Delsarte–Yudin bounds for 64 axes on ℝP² with the image-screened repulsion 1/r − 1/√(r² + 0.09)

N = 64 undirected axes in ℝ³ act as classical particles. Two at an angle θ have the distance r = sin θ. The energy E sums 1/r − 1/√(r² + 0.09) over all 2016 pairs, and E₀ is its minimum.

Bounds are rounded outwards (lower ones down, upper ones up). Gaps come from the printed bounds, and shares of the gap are rounded so that they add up.

Write 1/r − 1/√(r² + 0.09) as f(t), with t = cos²θ. The zonal polynomials of ℝP² are P₁ = (3t − 1)/2, P₂ = (35t² − 30t + 3)/8, P₃ = (231t³ − 315t² + 105t − 5)/16, P₄ = (6435t⁴ − 12012t³ + 6930t² − 1260t + 35)/128, P₅ = (46189t⁵ − 109395t⁴ + 90090t³ − 30030t² + 3465t − 63)/256, P₆ = (676039t⁶ − 1939938t⁵ + 2078505t⁴ − 1021020t³ + 225225t² − 18018t + 231)/1024, … By the addition theorem, each structure factor S_k = 1 + (1/32) Σ_pairs P_k(t) is a sum of squares. For h = Σ c_k P_k,
E = 2048 c₀ − 32 h(1) + Σ_pairs (f − h) + 32 Σ_(k≥1) c_k S_k,
so E₀ ≥ 2048 c₀ − 32 h(1) if h ≤ f and c₁, c₂, … ≥ 0.

Where should h touch f? The uniform moments are ⟨t^j⟩ = 1/3, 1/5, 1/7, 1/9, 1/11, 1/13, 1/15, 1/17, 1/19, … If S₁ to S_m vanished, a particle's 63 partners would have Σ t^j = 64⟨t^j⟩ − 1 = 61/3, 59/5, 57/7, 55/9, 53/11, 51/13, 49/15, 47/17, 45/19, … up to j = m. Rule m, the Gauss or Radau quadrature for these sums, puts w partners at each root t of a polynomial. As f's derivatives are nonnegative, its Hermite interpolant there is an h ≤ f. Each has c_k ≥ 0, and proves E₀ ≥ 32 Σ w f. The last column is the rule's own 1 + Σ w P_(m+1)(t), which no real configuration can make negative. All entries are calculated from the unrounded t and w.
m | polynomial | t (w) | f(t) | lower bound | S_(m+1)
1 | 189t − 61 | 0.323 (63) | 0.07349 | 148 | −23
2 | t(305t − 177) | 0 (27.96), 0.580 (35.04) | 0.04217, 0.1429 | 197 | −19
3 | 1015t² − 840t + 81 | 0.111 (40.98), 0.716 (22.02) | 0.04996, 0.2415 | 235.6 | −16
4 | t(1701t² − 1820t + 375) | 0 (17.84), 0.279 (30.04), 0.791 (15.12) | 0.04217, 0.06721, 0.3594 | 262.5 | −13
5 | 11319t³ − 14805t² + 4725t − 215 | 0.054 (29.27), 0.418 (22.61), 0.836 (11.12) | 0.04570, 0.09092, 0.4838 | 280.7 | −11
6 | t(18447t³ − 28413t² + 12285t − 1295) | 0 (13.01), 0.156 (23.79), 0.522 (17.52), 0.862 (8.67) | 0.04217, 0.05377, 0.1195, 0.6001 | 291.9 | −9.5
7 | 57915t⁴ − 102102t³ + 55440t² − 9450t + 245 | 0.031 (22.42), 0.258 (19.44), 0.595 (13.97), 0.878 (7.17) | 0.04415, 0.06457, 0.1501, 0.6942 | 298.27 | −7.2
8 | t(85085t⁴ − 167310t³ + 108108t² − 25410t + 1575) | 0 (10.04), 0.095 (19.03), 0.342 (16.04), 0.643 (11.55), 0.887 (6.34) | 0.04217, 0.04867, 0.07650, 0.1777, 0.7547 | 301.14 | −4.2
9 | 877591t⁵ − 1859715t⁴ + 1351350t³ − 390390t² + 38115t − 567 | 0.018 (17.07), 0.155 (15.95), 0.392 (13.66), 0.664 (10.29), 0.890 (6.03) | 0.04329, 0.05367, 0.08561, 0.1930, 0.7775 | 301.96 | 1.3
At m = 10, the rule has a root outside (0, 1). Rule 9 has S₁₁ = 12, S₁₂ = −5.6, S₁₃ = 0.060, S₁₄ = 0.20, S₁₅ = 0.47.

For an explicit h of degree 5, round the nodes to 0.05, 0.05, 0.4, 0.4, 0.85, 0.85 (doubled where h is tangent). Calculated unrounded and shown to 4 decimals, f's divided differences are
order 0: 0.0454, 0.0454, 0.0871, 0.0871, 0.5407, 0.5407
order 1: 0.0686, 0.1193, 0.2035, 1.008, 4.354
order 2: 0.1448, 0.2406, 1.7879, 7.4356
order 3: 0.2736, 1.9341, 12.5504
order 4: 2.0756, 13.2704
order 5: 13.9935
h = 0.0454 + 0.0686(t − 0.05) + 0.1448(t − 0.05)² + 0.2736(t − 0.05)²(t − 0.4) + 2.0756(t − 0.05)²(t − 0.4)² + 13.9935(t − 0.05)²(t − 0.4)²(t − 0.85)
= 0.0381 + 0.248t − 2.6249t² + 12.504t³ − 22.4129t⁴ + 13.9935t⁵
= 0.1639 + 0.4568 P₁ + 0.4712 P₂ + 0.3628 P₃ + 0.2134 P₄ + 0.0776 P₅.
Here f − h = (t − 0.05)²(t − 0.4)²(t − 0.85)² f⁽⁶⁾(ξ)/720 ≥ 0, h(1) = 1.746 and E₀ ≥ 279.

Rule 9 violates S₁₂ ≥ 0. Linear programs go further, with h ≤ f proved in interval arithmetic.
degree | k > 9 held at S_k ≈ 0 | nearest shells t (w) with w ≥ 0.01, uncertified | lower bound | next S_k ≤ −0.002 (k ≤ 28) | seconds
12 | 12 | 0.401 (13.1), 0.666 (10.12), 0.89 (6) | 302.012 | S₁₃ = −5.9 | 0.1
13 | 12, 13 | 0.422 (11.21), 0.67 (9.79), 0.89 (5.96) | 302.085 | S₁₄ = −5.7 | 0.1
14 | 12, 13, 14 | 0.477 (6.59), 0.677 (9.13), 0.891 (5.91) | 302.166 | S₁₅ = −5.1 | 0.08
15 | 12, 13, 14, 15 | 0.549 (4.72), 0.687 (7.88), 0.891 (5.86) | 302.239 | S₁₆ = −4.1 | 0.1
28 | 12, 13, 14, 15, 16, 17, 20, 23, 24, 25, 26 | 0.618 (6.24), 0.71 (4.79), 0.892 (5.79) | 302.313 | – | 0.2

The best of 1000 numerical descents has, numerically, the point group D2h, 23 kinds of site and the Delaunay coordinations 5 (×6), 6 (×58), with t from 0 to 0.909. Its verified energy gives 302.313 ≤ E₀ ≤ 302.967. Random positions average 587.6, so the correlation energy (the amount that the upper bound saves) is 284.6. Relative to the correlation energy, the gap is 54% at degree 1, 37% at 2, 24% at 3, 14% at 4, 7.8% at 5, 3.9% at 6, 1.7% at 7, 0.64% at 8, 0.35% at 9, 0.34% at 12, 0.31% at 13, 0.28% at 14, 0.26% at 15 and 0.23% at 28.

Of the remaining gap of 0.654, Σ (f − h) supplies 54.3% (all shares are uncertified, and from unrounded values). Here the trial's pairs are assigned to the relaxed optimum's nearest shell in t, for the first 7 of 11:
r | partners, relaxed | partners, trial | share of gap
0.329 | 5.79 | 6.03 | 51.6%
0.538 | 4.79 | 3.97 | 1.7%
0.618 | 6.24 | 7.25 | 0.8%
0.763 | 8.43 | 6.66 | 0.2%
0.834 | 6.44 | 7.44 | under 0.1%
0.883 | 1.29 | 3.34 | under 0.1%
0.920 | 9.34 | 5.81 | under 0.1%
The S_k supply 45.7%, with 16.1% from those that the next table leaves out. Forbidding P_k at degree 28 adds the last column to the relative gap. A 0 means zero within the solvers' tolerance.
k | c_k | relaxed S_k | trial S_k | share of gap | loss
1 | 0.582 | 0 | 3.9×10⁻⁵ | 0.1% | 72%
2 | 0.647 | 0 | 0.00086 | 2.7% | 49%
7 | 0.0896 | 0 | 0.0037 | 1.6% | 2.9%
8 | 0.0365 | 0 | 0.030 | 5.4% | 1.2%
9 | 0.00934 | 0 | 0.095 | 4.3% | 0.33%
10 | 0 | 3.9 | 4.9 | 0% | 0
11 | 0 | 5.2 | 2.9 | 0% | 0
12 | 0.00274 | 0 | 0.76 | 10.2% | 0.077%
14 | 0.00443 | 0 | 0.24 | 5.3% | 0.051%

No slack term can exceed the gap, so a ground state has every r ≥ 0.18 (by interval bounds on the last f − h; the trial's least is 0.301) and S₁ ≤ 0.654/(32c₁) ≤ 0.036.